Partition function of an Ising antiferromagnet on a Möbius ladder of 9 rungs

Spins σ = ±1 on sites a to r have H = −ΣJσσ′ over 27 bonds.
J = −1: ab, aj, ar, bc, bk, cd, cl, de, dm, ef, en, fg, fo, gh, gp, hi, hq, ij, ir, jk, kl, lm, mn, no, op, pq, qr
Bound ln Z at kT = 2.

Bounds are rounded outwards (lower ones down, upper ones up), and the gaps between them come from the printed numbers.

As a trial state, keep only the tree aj, bk, cl, dm, ef, en, fg, fo, gh, gp, hi, hq, ij, ir, jk, kl, lm. Correlations multiply along it, with t = tanh(1/2) = 0.4621, so the other bonds' J⟨σσ⟩ are: ab via jk, t³; ar via ji, t³; bc via kl, t³; cd via lm, t³; de via mlkjihgf, t⁹; mn via lkjihgfe, t⁹; no via ef, t³; op via fg, t³; pq via gh, t³; qr via hi, t³. Gibbs–Bogoliubov adds (8t³ + 2t⁹)/T to 18 ln 2 + 17 ln cosh(1/2), so ln Z ≥ 14.914. Retuning the tree's correlations gives 15.282, with ir moving most, to −0.77.

If a random tree contains each bond with probability ρ, then H is the mean of tree models with couplings J/ρ, and convexity bounds ln Z from above. With the two trees
ab, aj, ar, bk, cl, de, ef, fg, fo, gh, hq, ir, kl, mn, no, op, qr
ab, ar, bc, cd, de, dm, en, fg, gh, gp, hi, ij, ir, jk, lm, no, pq
equally likely, ln Z ≤ 18 ln 2 + 7 ln cosh(1/2) + 10 ln cosh(1) ≤ 17.656. Over all 632,043 spanning trees, ρ is the effective resistance: 265/459 on aj, bk, cl, dm, en, fo, gp, hq, ir; 301/459 on ab, ar, bc, cd, de, ef, fg, gh, hi, ij, jk, kl, lm, mn, no, op, pq, qr. That gives 17.364.

Any n sites can hold Σρ ≤ n − 1, and within that limit the best ρ evens out |J|/ρ. The densest part is the whole graph, with Σ|J| = 27 for 17 tree bonds. So ln Z ≤ 18 ln 2 + 17 ln cosh(27/34) ≤ 17.354, whatever the signs.

Splitting Z by the relative signs of some spins merges them into one, which feels the sum of their fields. Each line bounds one branch's ln Z with its own best ρ, after any constant ΣJσσ′/T among the merged spins.
a = i: field −b − h − 2j − 2r; 17 ln 2 + 2 ln cosh(1) + 14 ln cosh(23/28) ≤ 16.923
a = −i: field −b + h; 17 ln 2 + 14 ln cosh(3/4) + 2 ln cosh(1/2) ≤ 15.640
a = i = k: field −2b − h − 3j − l − 2r; 16 ln 2 + ln cosh(3/2) + 2 ln cosh(1) + 12 ln cosh(5/6) ≤ 16.572
a = i = −k: field −h − j + l − 2r; 16 ln 2 + ln cosh(1) + 12 ln cosh(19/24) + 2 ln cosh(1/2) ≤ 15.188
a = −i = k: field −2b + h − j − l; 16 ln 2 + ln cosh(1) + 12 ln cosh(19/24) + 2 ln cosh(1/2) ≤ 15.188
a = −i = −k: field h + j + l; 16 ln 2 + 12 ln cosh(3/4) + 3 ln cosh(1/2) ≤ 14.550
a = i = k = c: field −3b − d − h − 3j − 2l − 2r; 15 ln 2 + 2 ln cosh(3/2) + 2 ln cosh(1) + 10 ln cosh(17/20) ≤ 16.2221
a = i = k = −c: field −b + d − h − 3j − 2r; 15 ln 2 + ln cosh(3/2) + ln cosh(1) + 10 ln cosh(4/5) + 2 ln cosh(1/2) ≤ 14.8342
a = i = −k = c: field −b − d − h − j − 2r; 15 ln 2 + ln cosh(1) + 10 ln cosh(4/5) + 3 ln cosh(1/2) ≤ 14.0989
a = i = −k = −c: field b + d − h − j + 2l − 2r; 15 ln 2 + 2 ln cosh(1) + 10 ln cosh(17/20) + 2 ln cosh(1/2) ≤ 14.7514
a = −i = k = c: field −3b − d + h − j − 2l; 15 ln 2 + ln cosh(3/2) + ln cosh(1) + 10 ln cosh(4/5) + 2 ln cosh(1/2) ≤ 14.8342
a = −i = k = −c: field −b + d + h − j; 15 ln 2 + 10 ln cosh(3/4) + 4 ln cosh(1/2) ≤ 13.4604
a = −i = −k = c: field −b − d + h + j; 15 ln 2 + 10 ln cosh(3/4) + 4 ln cosh(1/2) ≤ 13.4604
a = −i = −k = −c: field b + d + h + j + 2l; 15 ln 2 + ln cosh(1) + 10 ln cosh(4/5) + 3 ln cosh(1/2) ≤ 14.0989
The table sums Z over these branches and those of further splits, giving each its own retuned tree for the lower bound. The spins are picked greedily for the upper bound, in an untimed search. Gaps are relative to ln Z − 18 ln 2, which by enumeration is 3.736.
spins merged | ln Z ≥ | ln Z ≤ | gap | time
ai | 15.457 | 17.168 | 46% | 0.2 s
aik | 15.595 | 17.063 | 39% | 0.3 s
aikc | 15.705 | 16.962 | 34% | 0.6 s
aikcm | 15.825 | 16.863 | 28% | 1 s
aikcme | 15.943 | 16.767 | 22% | 2 s
aikcmeg | 16.101 | 16.526 | 11% | 3 s
aikcmego | 16.175 | 16.345 | 4.6% | 3 s

Of nine rings of 4 bonds, none is frustrated. Enumeration gives the levels −27 (×2), −21 (×36), −19 (×108), −17 (×288), … and ln Z = 16.213. Bethe's choice ρ = 1 gives 15.720, which the bounds already show to be too low. At other temperatures, without branching, ln Z is bounded as follows.
T | tree ≥ | exact | reweighted ≤
8 | 12.61 | 12.69 | 12.81
4 | 13.03 | 13.35 | 13.79
1 | 27.71 | 27.76 | 28.39
1/2 | 54.69 | 54.69 | 54.73